Density-matrix bounds for 1H-1,2,3-triazole (C₂H₃N₃) as the C1–H1 bond stretches, (10e, 9o)

The model geometry is planar Cs, with these bond lengths in Å: C1–C2 1.37; C1–N3 1.35; C2–N1 1.35; N1–N2 1.33; N2–N3 1.27; C1–H1 1.07; C2–H2 1.07; N1–H3 1.01. Angles: N1–C2–C1 104°, N3–C1–C2 108°, H2–C2–C1 133°, H1–C1–C2 130°, H3–N1–C2 129°. From there C1–H1 is set to r = 0.9, 1.07, 1.3, 1.6, 1.8, 2.1 and 2.7 Å, the pieces moving rigidly. At each point H is the Coulomb Hamiltonian of 10 electrons in the 9 natural orbitals of a ¹A′ CASSCF/6-31G solution, with 13 inner orbitals (13 a′) kept full. This finite model is defined by its integrals in double precision, and its lower bounds say nothing about the continuum.

Orbitals at 1.07 Å (Cs labels; main atomic weights):
1 (a′): σ(C1–H1); H1 1s 42%, C1 2p 38%
2 (a″): π(C2–N1, N1–N2); N1 2p 65%, C2 2p 18%
3 (a′): σ(N1–N2); N2 2p 46%, N1 2p 41%
4 (a″): π(C1–N3); C1 2p 44%, N3 2p 37%
5 (a″): π(C1–C2, N2–N3); N2 2p 43%, C2 2p 30%
6 (a″): π*(C–N, N–N); N2 2p 40%, N3 2p 23%, N1 2p 21%
7 (a″): π*(C1–C2, C1–N3); C1 2p 46%, C2 2p 30%
8 (a′): σ*(N1–N2); N2 2p 41%, N1 2p 30%
9 (a′): σ*(C1–H1); H1 1s 55%, C1 2p 22%

E(r) is H's lowest singlet eigenvalue, in millihartree (mEh) from −240.635 hartree. The correlation energy will mean its depth below the restricted Hartree–Fock solution of H that is reached from Φ, the closed-shell determinant of these orbitals with most weight in that state. How do the lower bounds hold up along this path, and do MP2 or coupled cluster fall below them?

Energy bounds are rounded outwards (lower ones down, upper ones up), and MP2, CCSD and CCSD(T) energies towards E. The bounds' gaps, and the percentages that follow, come from the printed numbers.

⟨H⟩ is linear in the one- and two-electron density matrices (the moments), so its minimum under conditions that every state obeys is a lower bound, here certified in interval arithmetic. The minimizing moments are called the optimum. With annihilators a, occupations n = a†a and their total N, ⟨B†B⟩ ≥ 0 for any linear combination B of monomials aa (D), a†a† (Q) or a†a (G). For aaa (T1) or a†aa (T2), the three-electron terms cancel in ⟨B†B + BB†⟩ ≥ 0. The moments are spin-invariant, and obey the sum rules ⟨X(N − 10)⟩ = ⟨XS_z⟩ = 0 for X = 1 or a†a.

Full CI gives the trial state Ψ (¹A′), which is numerically exact, so the gaps below are the lower bounds' own slack.
r | natural occupations | weight of Φ | correlation energy | E ≤
0.9 Å | 1.99 1.98 1.97 1.94 1.92 0.09 0.06 0.03 0.01 | 0.91 | 115 | −88.168
1.07 Å | 1.98 1.98 1.97 1.94 1.92 0.09 0.06 0.03 0.02 | 0.90 | 120 | −120.966
1.3 Å | 1.98 1.97 1.96 1.94 1.92 0.09 0.07 0.04 0.03 | 0.89 | 129 | −100.111
1.6 Å | 1.98 1.97 1.94 1.92 1.92 0.09 0.08 0.07 0.03 | 0.87 | 143 | −47.488
1.8 Å | 1.98 1.97 1.94 1.92 1.86 0.14 0.09 0.07 0.03 | 0.84 | 155 | −15.121
2.1 Å | 1.98 1.97 1.94 1.92 1.73 0.27 0.10 0.07 0.03 | 0.78 | 180 | 21.475
2.7 Å | 1.98 1.97 1.93 1.91 1.39 0.61 0.10 0.08 0.03 | 0.63 | 242 | 54.707

Lower bounds, with each gap as a share of the correlation energy:
r | DQ | DQG | DQG+T1 | DQG+T1+T2
0.9 Å | −863 (674%) | −102.32 (12%) | −92.22 (3.5%) | −88.768 (0.52%)
1.07 Å | −1120 (833%) | −135.72 (12%) | −125.38 (3.7%) | −121.611 (0.54%)
1.3 Å | −1270 (907%) | −115.69 (12%) | −105.20 (3.9%) | −100.840 (0.57%)
1.6 Å | −1316 (887%) | −64.28 (12%) | −53.63 (4.3%) | −48.355 (0.61%)
1.8 Å | −1306 (833%) | −33.50 (12%) | −21.88 (4.4%) | −16.067 (0.61%)
2.1 Å | −1270 (717%) | 0.7 (12%) | 14.06 (4.1%) | 20.467 (0.56%)
2.7 Å | −1194 (516%) | 32.8 (9.1%) | 47.02 (3.2%) | 53.708 (0.41%)
mean seconds | 0.3 | 0.4 | 1.1 | 11

Next is the DQG optimum, uncertified. An eigenvalue is the least value of a condition's mean square over B with coefficients of norm 1 (– if above −10⁻⁵).
r | DQG gap | largest difference from Ψ's occupations | T1 eigenvalue | T2 eigenvalue | gap closed by T1
0.9 Å | 14.152 | 0.017 | −0.0091 | −0.015 | 71%
1.07 Å | 14.754 | 0.017 | −0.0093 | −0.016 | 70%
1.3 Å | 15.579 | 0.018 | −0.010 | −0.019 | 67%
1.6 Å | 16.792 | 0.017 | −0.012 | −0.022 | 63%
1.8 Å | 18.379 | 0.029 | −0.016 | −0.023 | 63%
2.1 Å | 20.775 | 0.038 | −0.023 | −0.032 | 64%
2.7 Å | 21.907 | 0.033 | −0.028 | −0.035 | 65%

At 1.07 Å, Ψ has the leading weights |222220000⟩ 0.901, |222202000⟩ 0.020, |222111100⟩ 0.015 (digits are occupations of that point's natural orbitals, in order). The DQG optimum violates T1, for example on orbitals 2 [π(C2–N1, N1–N2)], 3 [σ(N1–N2)] and 8 [σ*(N1–N2)]. For B = a₈↑a₃↑a₂↑ (braces are anticommutators), {B†, B} = n₂↑n₃↑n₈↑ + (1−n₂↑)(1−n₃↑)(1−n₈↑) = 1 − n₂↑ − n₃↑ − n₈↑ + n₂↑n₃↑ + n₂↑n₈↑ + n₃↑n₈↑ has the mean 0.0002 in Ψ, but −0.0016 in that optimum. Alone, this inequality gives E ≥ −135.53, closing 1.3% of the gap.

That optimum also violates T2, for example on orbitals 4 [π(C1–N3)], 5 [π(C1–C2, N2–N3)] and 6 [π*(C–N, N–N)]. Take B₁ = a†₄↓a₆↑a₅↑ and B₂ = a†₄↓a₆↑a₄↑.
rounded mean of | Ψ | DQG
{B₁†, B₁} = (1−n₄↓)n₅↑n₆↑ + n₄↓(1−n₅↑)(1−n₆↑) = n₄↓ − n₄↓n₅↑ − n₄↓n₆↑ + n₅↑n₆↑ | 0.0089 | 0.0093
{B₂†, B₂} = n₄↑(1−n₄↓)n₆↑ + (1−n₄↑)n₄↓(1−n₆↑) | 0.0050 | 0.0005
{B₁†, B₂} = [(1−n₄↓)n₆↑ − n₄↓(1−n₆↑)]a†₅↑a₄↑ = −(n₄↓ − n₆↑)a†₅↑a₄↑ | 0.0048 | 0.0054
In the last column the cross term's size exceeds the Cauchy–Schwarz limit √(0.0093×0.0005) = 0.0022. For B = B₁ − 2B₂, ⟨B†B + BB†⟩ = 0.0093 + 4×0.0005 − 4×0.0054 = −0.0103, against 0.0097 in Ψ. Alone, this 2×2 block gives E ≥ −135.65, closing 0.5% of the gap.

At 2.7 Å, where the DQG gap is largest in mEh, Ψ has the leading weights |222220000⟩ 0.627, |222202000⟩ 0.269, |222020200⟩ 0.010. The DQG optimum violates T1, for example on orbitals 5 [σ(C1–H1)] and 6 [σ*(C1–H1)]. For B = a₆↓a₆↑a₅↑, {B†, B} = n₅↑n₆↑n₆↓ + (1−n₅↑)(1−n₆↑)(1−n₆↓) = 1 − n₅↑ − n₆↑ − n₆↓ + n₅↑n₆↑ + n₅↑n₆↓ + n₆↑n₆↓ has the rounded mean 0.000 in Ψ, but −0.011 in that optimum. Alone, this inequality gives E ≥ 33.1, closing 1.4% of the gap.

That optimum also violates T2, for example on orbitals 3 [π(N2–N3, C1–N3)], 4 [π(C1–C2)], 6 [σ*(C1–H1)] and 7 [π*(C–N, N–N)]. Take B₁ = a†₆↓a₇↑a₃↑ and B₂ = a†₆↓a₇↑a₄↑.
rounded mean of | Ψ | DQG
{B₁†, B₁} = n₃↑(1−n₆↓)n₇↑ + (1−n₃↑)n₆↓(1−n₇↑) = n₆↓ − n₃↑n₆↓ + n₃↑n₇↑ − n₆↓n₇↑ | 0.026 | 0.012
{B₂†, B₂} = n₄↑(1−n₆↓)n₇↑ + (1−n₄↑)n₆↓(1−n₇↑) | 0.021 | 0.007
{B₁†, B₂} = [(1−n₆↓)n₇↑ − n₆↓(1−n₇↑)]a†₃↑a₄↑ = −(n₆↓ − n₇↑)a†₃↑a₄↑ | −0.007 | −0.015
In the last column the cross term's size exceeds the Cauchy–Schwarz limit √(0.012×0.007) = 0.009. For B = B₁ + B₂, ⟨B†B + BB†⟩ = 0.012 + 0.007 − 2×0.015 = −0.011, against 0.033 in Ψ. Alone, this 2×2 block gains next to nothing.

MP2, CCSD (iterated from the CISD amplitudes) and CCSD(T) are floating-point values for the same H, on the restricted Hartree–Fock solution that Φ relaxes to.
r | HOMO–LUMO gap (hartree) | MP2 | CCSD | CCSD(T)
0.9 Å | 0.57 | −55.5 | −86.38 | −87.73
1.07 Å | 0.57 | −86.5 | −119.13 | −120.51
1.3 Å | 0.57 | −62.2 | −98.19 | −99.63
1.6 Å | 0.57 | −2.7 | −45.50 | −46.97
1.8 Å | 0.53 | 36.1 | −13.1 | −14.60
2.1 Å | 0.44 | 85.6 | 23.5 | 21.95
2.7 Å | 0.31 | 146.3 | 56.43 | 54.759
All the values shown lie above the upper bounds, and so above E.

One point's lower bound and another's upper bound enclose E(2.7 Å) − E(1.07 Å), which the trial energies put at 175.673.
conditions | at least | at most | width over that
DQG | 32.8 − (−120.966) = 153.766 | 54.707 − (−135.72) = 190.427 | 21%
DQG+T1 | 47.02 − (−120.966) = 167.986 | 54.707 − (−125.38) = 180.087 | 6.9%
DQG+T1+T2 | 53.708 − (−120.966) = 174.674 | 54.707 − (−121.611) = 176.318 | 0.94%
DQG proves that 1.07 Å is the lowest of these points in this orbital space, whereas DQ cannot rule out 0.9 Å, 1.3 Å, 1.6 Å, 1.8 Å, 2.1 Å or 2.7 Å.